Is there a complete gap above band 1 of a centred rectangular lattice with plane group cm?

An atom in the infinite continuum has H = −∇² + V with

V = −2.5 cos x cos y + 1.5 sin 2y.

The coordinates are the phases bᵢ·r of the conventional cell's reciprocal basis, so ∇² = ∂x² + 0.5∂y², with energies in units of ħ²b₁²/2m. Reciprocal vectors G = (h, j) have integer entries with h + j even, and |G|² = h² + 0.5j². Bound Δ = min E₂(k) − max E₁(k), over the whole Brillouin zone of the primitive cell.

Bounds are rounded outwards (lower ones down, upper ones up), and squared distances are rounded up. Percentages and bounds on Δ come from the printed numbers, unless marked “before rounding” or “by slope”.

Term by term V ≥ −(2.5×1 + 1.5×1) = −4, and subdividing the cell proves V ≥ v = −3.47. Treated as separate oscillators (uncertified), the wells give Δ ≈ 2.1.

well at (in units of π) | per primitive cell | V | curvatures κ | quanta √(2κ) | lowest level
(0, 1.82) | 1 | −3.47 | 2.12, 3.75 | 2.06, 2.74 | −1.07

Symmetry and time reversal leave 1/4 of the zone, a quadrilateral with corners Γ = (0, 0), (0, 1), (3/4, 0) and (1/4, 1), where |k|² ≤ 9/16. Plane waves up to a cutoff give upper bounds. On the rest H(k) ≥ d(G) = (|G| − |k|max)² − 3.47. If every d exceeds 0.5, subtracting Σ V|G⟩⟨G|V/(d − 0.5) over them (Schur) gives a lower matrix, whose levels below 0.5 are lower bounds at every k. Where a coarse search puts the edges, the two matrices give:

G² up to | waves | least d | E₁ at (0, 1) | E₂ at (1/2, 1/2)
4 | 9 | (√5.5 − 0.750)² − 3.47 ≈ −0.9 | ≤ −1.06, no lower bound | ≤ 0.32, no lower bound
9.5 | 23 | (√12 − 0.750)² − 3.47 ≈ 3.9 | [−1.309, −1.286] | [0.106, 0.127]
22 | 51 | (√24 − 0.750)² − 3.47 ≈ 13.7 | [−1.29579, −1.29575] | [0.11853, 0.11856]

With 51 waves, the symmetry points and corners show that Δ ≤ 0.12 + 1.3 = 1.42:

k | levels for V = 0 | E₁ | E₂
Γ | 0, 3/2 (×4) | [−1.34, −1.33] | [0.39, 0.40]
(1/2, 1/2) | 3/8 (×2) | [−1.31, −1.30] | [0.11, 0.12]
(0, 1) | 1/2 (×2) | [−1.30, −1.29] | [0.29, 0.30]
(3/4, 0) | 9/16 (×3) | [−1.30, −1.29] | [0.17, 0.18]

In between, use that H(k) − |k|² is affine in k. Cut the domain into six cells and freeze the lowest state of each centre. Its energy is at least E₁ and convex in k, so the corners prove E₁ ≤ −1.15:

corners | top Ritz value there
Γ, (0, 1), (1/8, 1/2) | −1.21, −1.15, −1.30
Γ, (3/8, 0), (1/2, 1/2) | −1.24, −1.29, −1.20
Γ, (1/2, 1/2), (1/8, 1/2) | −1.24, −1.20, −1.29
(1/8, 1/2), (0, 1), (1/4, 1) | −1.25, −1.26, −1.26
(1/8, 1/2), (1/2, 1/2), (1/4, 1) | −1.26, −1.25, −1.23
(3/8, 0), (3/4, 0), (1/2, 1/2) | −1.26, −1.23, −1.24

For E₂, cut the domain afresh, and in each cell add to the lower matrix a large multiple of the projector on the centre's lowest state. That has rank one, so the least eigenvalue μ is still at most E₂. For any point c, μ − |k − c|² is concave in k, so its least value at the corners bounds the whole cell. With rounded entries this gives E₂ ≥ 0.04, as the worst cell keeps the better bound that the same test gave on a larger cell, from which it was cut:

corners | μ there | c | squared distance to c | least difference | bound kept from a larger cell
Γ, (0, 1), (1/4, 1) | 0.38, 0.28, 0.13 | (0.18, 0.72) | 0.30, 0.08, 0.05 | 0.08 | –
Γ, (3/8, 0), (1/4, 1/4) | 0.35, 0.14, 0.22 | (3/8, 0) | 0.15, 0, 0.05 | 0.14 | –
Γ, (1/2, 1/2), (1/8, 1/2) | 0.35, 0.02, 0.28 | (0.47, 0.47) | 0.34, 0.01, 0.12 | 0.01 | 0.04 on Γ, (1/2, 1/2), (1/4, 1)
(1/8, 1/2), (1/2, 1/2), (1/4, 1) | 0.24, 0.09, 0.16 | (0.42, 0.66) | 0.10, 0.02, 0.09 | 0.07 | –
(1/4, 1/4), (3/8, 0), (1/2, 1/2) | 0.21, 0.17, 0.08 | (0.48, 0.41) | 0.07, 0.10, 0.01 | 0.07 | –
(3/8, 0), (3/4, 0), (1/2, 1/2) | 0.14, 0.13, 0.11 | (0.58, 0.24) | 0.08, 0.06, 0.05 | 0.06 | –

Conversely, E₁ ≥ −1.295787 at (0, 1) and E₂ ≤ 0.118554 at (1/2, 1/2), so Δ ≤ 1.414341. The slack is the distance to that, as a share of its size. Now bisect the worst cell repeatedly, each half keeping its parent's bound if that is better. Here the corner values and distances aren't rounded. For comparison, the last column uses only that √(E + 3.47) has slope at most 1 in k, with at least as many cells.

cells | max E₁ ≤ | min E₂ ≥ | Δ ≥ | slack | time | Δ ≥, by slope
2 + 2 | −1.07 | −0.12 | 0.95 | 33% | 18 ms | −1.76
6 + 6 | −1.15 | 0.04 | 1.19 | 16% | 72 ms | −0.79
24 + 24 | −1.273 | 0.112 | 1.385 | 2.1% | 0.4 s | 0.33
100 + 100 | −1.2946 | 0.1185 | 1.4131 | 0.088% | 1.8 s | 0.95
400 + 100 | −1.295746 | 0.118532 | 1.414278 | 0.0045% | 2.8 s | 1.20

So 1.414278 ≤ Δ ≤ 1.414341, and the gap is complete. Before rounding, the cutoff's uncertainty in the two levels behind the upper bound makes up 84% of this interval. Discarding the cells whose bounds rule them out puts the minimum within 0.028 of (1/2, 1/2), up to symmetry. The oscillator estimate is about 1.5 times the gap.

The same proof at other depths gives:

V scaled by | max E₁ | min E₂ | Δ
0.25 | [0.21, 0.22] | [0.44, 0.46] | [0.22, 0.25]
0.5 | [−0.24, −0.23] | [0.41, 0.42] | [0.64, 0.66]
0.75 | [−0.75, −0.74] | [0.30, 0.31] | [1.04, 1.06]
1 | [−1.295787, −1.295746] | [0.118532, 0.118554] | [1.414278, 1.414341]